Ising chain, with J₁, J₂, J₃, J₄, K and h

An infinite chain has spins σ = ±1. The energy is the sum over i of w = J₁σᵢ₋₁σᵢ + J₂σᵢ₋₂σᵢ + J₃σᵢ₋₃σᵢ + J₄σᵢ₋₄σᵢ + Kσᵢ₋₂σᵢ₋₁σᵢ − hσᵢ. Bound the least energy per site, E₀, over all sequences, for (J₁, J₂, J₃, J₄, K, h) = (8, −2, 7, 2, 5, 27) and (4, 1, 3, 3, −2, 10).

A sequence is a walk v → v′ on 16 states, the last four symbols, and w(x) is the cost of appending x. For any function u, u(v′) − u(v) telescopes, so E₀ ≥ min [w + u(v′) − u(v)] over all steps. Any cycle's mean cost is an upper bound, and the best u reaches the minimum mean cycle.

For (8, −2, 7, 2, 5, 27), no step is cheaper than appending + to −−+−, so E₀ ≥ −8 − 2 − 7 − 2 − 5 − 27 = −51. Howard's policy iteration chooses one step p from each state, at first the cheapest. It keeps the best cycle, reroutes the states that miss it, and solves u(v) = w − (cycle mean) + u(v′) along p. The next round takes the steps of least w + u(v′). The table gives each round's p, after rerouting, and its u.

v | w(+) | w(−) | p₁ | u₁ | p₂ | u₂ | p₃ | u₃ | p₄ | u₄
++++ | −7 | 7 | + | 0 | − | 32 | − | 32 | − | 68/3
+++− | −33 | 33 | + | −50 | + | 10 | + | 10 | + | 0
++−+ | −13 | 13 | + | −24 | − | 28 | − | 28 | − | 52/3
++−− | −19 | 19 | + | −54 | + | 10 | + | 10 | + | 8/3
+−++ | −21 | 21 | + | −18 | − | 42 | + | 30 | + | 64/3
+−+− | −47 | 47 | + | −68 | + | 0 | + | 0 | + | −34/3
+−−+ | −27 | 27 | + | −42 | + | 14 | + | 14 | + | 6
+−−− | −33 | 33 | + | −72 | + | −8 | + | −8 | + | −46/3
−+++ | −11 | 11 | + | −4 | − | 36 | − | 36 | − | 80/3
−++− | −37 | 37 | + | −54 | + | 6 | + | 6 | + | −4
−+−+ | −17 | 17 | + | −28 | − | 32 | − | 32 | + | 20
−+−− | −23 | 23 | + | −58 | + | 6 | + | 6 | + | −4/3
−−++ | −25 | 25 | + | −22 | + | 26 | + | 26 | + | 52/3
−−+− | −51 | 51 | + | −72 | + | −4 | + | −4 | + | −46/3
−−−+ | −31 | 31 | + | −46 | + | 10 | + | 10 | + | 2
−−−− | −37 | 37 | + | −76 | + | −12 | + | −12 | + | −58/3

Gaps are relative to the full range of the energy per site, from the minimum to the maximum mean cycle, 158/3.
Round 1: repeating (+) gives E₀ ≤ −7. The worst step, ++++ → +++−, gives E₀ ≥ 7 − 50 = −43, a gap of 68%.
Round 2: repeating (+−) gives E₀ ≤ −15. The worst step, +−++ → −+++, gives E₀ ≥ −21 + 36 − 42 = −27, a gap of 23%.
Round 3: repeating (+−) gives E₀ ≤ −15. The worst step, −+−+ → +−++, gives E₀ ≥ −17 + 30 − 32 = −19, a gap of 7.6%.
Round 4: repeating (+−+++−) gives E₀ ≤ −47/3. Take u = u₄. Then no excess Δ = w + u(v′) − u(v) + 47/3 is negative:

v | u | Δ(+) | Δ(−)
++++ | 68/3 | 26/3 | 0
+++− | 0 | 0 | 154/3
++−+ | 52/3 | 20/3 | 0
++−− | 8/3 | 0 | 50/3
+−++ | 64/3 | 0 | 34/3
+−+− | −34/3 | 0 | 218/3
+−−+ | 6 | 0 | 64/3
+−−− | −46/3 | 0 | 134/3
−+++ | 80/3 | 2/3 | 0
−++− | −4 | 0 | 178/3
−+−+ | 20 | 0 | 4/3
−+−− | −4/3 | 0 | 74/3
−−++ | 52/3 | 0 | 58/3
−−+− | −46/3 | 0 | 242/3
−−−+ | 2 | 0 | 88/3
−−−− | −58/3 | 0 | 158/3

Δ vanishes along +−+− → −+−+ → +−++ → −+++ → +++− → ++−+ → +−+−, which repeats (+++−+−), so E₀ = (J₂ + J₄ − J₁ − J₃ − K − h)/3 = −47/3. No other cycle ties. A cheapest fault, …(+++−+−) ++++−+− (+++−+−)…, pays 2/3 on −+++ → ++++. Now vary J₃ alone. As E₀ is concave, certificates at the crossings and limits (not shown) prove the whole table.

a ground state | E₀ | range
(++−) | (3J₃ − 50)/3 | J₃ ≤ 4/3
(++++−) | (J₃ − 78)/5 | 4/3 ≤ J₃ ≤ 3
(++++−+−) | (−102 − J₃)/7 | 3 ≤ J₃ ≤ 13/2
(+++−+−) | (−40 − J₃)/3 | 13/2 ≤ J₃ ≤ 8
(+−) | −8 − J₃ | J₃ ≥ 8

For (4, 1, 3, 3, −2, 10), no step is cheaper than appending + to −−−−, so E₀ ≥ −4 − 1 − 3 − 3 − 2 − 10 = −23.

v | w(+) | w(−) | p₁ | u₁ | p₂ | u₂ | p₃ | u₃ | p₄ | u₄ | p₅ | u₅
++++ | −1 | 1 | + | 0 | − | 4 | − | 22/5 | − | 0 | − | 0
+++− | −5 | 5 | + | −30 | + | 0 | + | −4/5 | + | −6 | + | −6
++−+ | 1 | −1 | − | −26 | − | 2 | − | 0 | − | −6 | − | −6
++−− | −11 | 11 | + | −32 | + | −6 | + | −34/5 | − | −12 | + | −16
+−++ | −7 | 7 | + | −12 | − | 4 | − | 22/5 | + | −4 | + | −4
+−+− | −11 | 11 | + | −26 | + | 0 | + | −16/5 | + | −10 | + | −10
+−−+ | −5 | 5 | + | −22 | − | 2 | − | 0 | + | −10 | + | −10
+−−− | −17 | 17 | + | −44 | + | −12 | + | −134/5 | + | −28 | + | −28
−+++ | −7 | 7 | + | −6 | − | 10 | + | 8/5 | + | −2 | + | −2
−++− | −11 | 11 | + | −36 | + | −6 | + | −34/5 | + | −12 | + | −12
−+−+ | −5 | 5 | + | −16 | − | 8 | + | 18/5 | + | −4 | + | −4
−+−− | −17 | 17 | + | −38 | + | −12 | + | −64/5 | + | −22 | + | −22
−−++ | −13 | 13 | + | −18 | − | 10 | + | −36/5 | + | −10 | + | −10
−−+− | −17 | 17 | + | −32 | + | −6 | + | −46/5 | + | −16 | + | −16
−−−+ | −11 | 11 | + | −28 | + | 2 | + | −14 | + | −16 | + | −16
−−−− | −23 | 23 | + | −50 | + | −18 | + | −164/5 | + | −34 | + | −34

Gaps are relative to the full range, 28.
Round 1: repeating (+) gives E₀ ≤ −1. The worst step, ++++ → +++−, gives E₀ ≥ 1 − 30 = −29, a gap of 100%.
Round 2: repeating (+−) gives E₀ ≤ −3. A worst step, −+++ → ++++, gives E₀ ≥ −7 + 4 − 10 = −13, a gap of 36%.
Round 3: repeating (−++−+) gives E₀ ≤ −21/5. The worst step, +−−+ → −−++, gives E₀ ≥ −5 − 36/5 = −61/5, a gap of 29%.
Round 4: repeating (−+−++++) gives E₀ ≤ −5. The worst step, ++−− → +−−+, gives E₀ ≥ −11 − 10 + 12 = −9, a gap of 14%.
Round 5: repeating (−+−++++) gives E₀ ≤ −5. Take u = u₅. Then no excess Δ = w + u(v′) − u(v) + 5 is negative:

v | u | Δ(+) | Δ(−)
++++ | 0 | 4 | 0
+++− | −6 | 0 | 0
++−+ | −6 | 8 | 0
++−− | −16 | 0 | 4
+−++ | −4 | 0 | 4
+−+− | −10 | 0 | 4
+−−+ | −10 | 0 | 4
+−−− | −28 | 0 | 16
−+++ | −2 | 0 | 8
−++− | −12 | 0 | 12
−+−+ | −4 | 0 | 4
−+−− | −22 | 0 | 16
−−++ | −10 | 0 | 16
−−+− | −16 | 0 | 16
−−−+ | −16 | 0 | 16
−−−− | −34 | 0 | 28

Δ vanishes along ++−− → +−−+ → −−++ → −+++ → ++++ → +++− → ++−−, which repeats (++++−−), so E₀ = (J₁ − J₂ − J₃ − J₄ + K − h)/3 = −5. Other cycles, such as (++++−+−), have no excess either. In all, 11 steps on 10 states lie on such cycles. The largest eigenvalue of their adjacency matrix is the root 1.1128 of x⁷ − x − 1, whose logarithm, 0.107, is the residual entropy per site. Now vary K alone.

a ground state | E₀ | range
(+) | 1 + K | K ≤ −8
(++++−−) | (K − 13)/3 | −8 ≤ K ≤ −2
(++++−+−) | (−37 − K)/7 | −2 ≤ K ≤ −1/4
(++−+−) | (−27 − 3K)/5 | −1/4 ≤ K ≤ 6
(++−) | −3 − K | K ≥ 6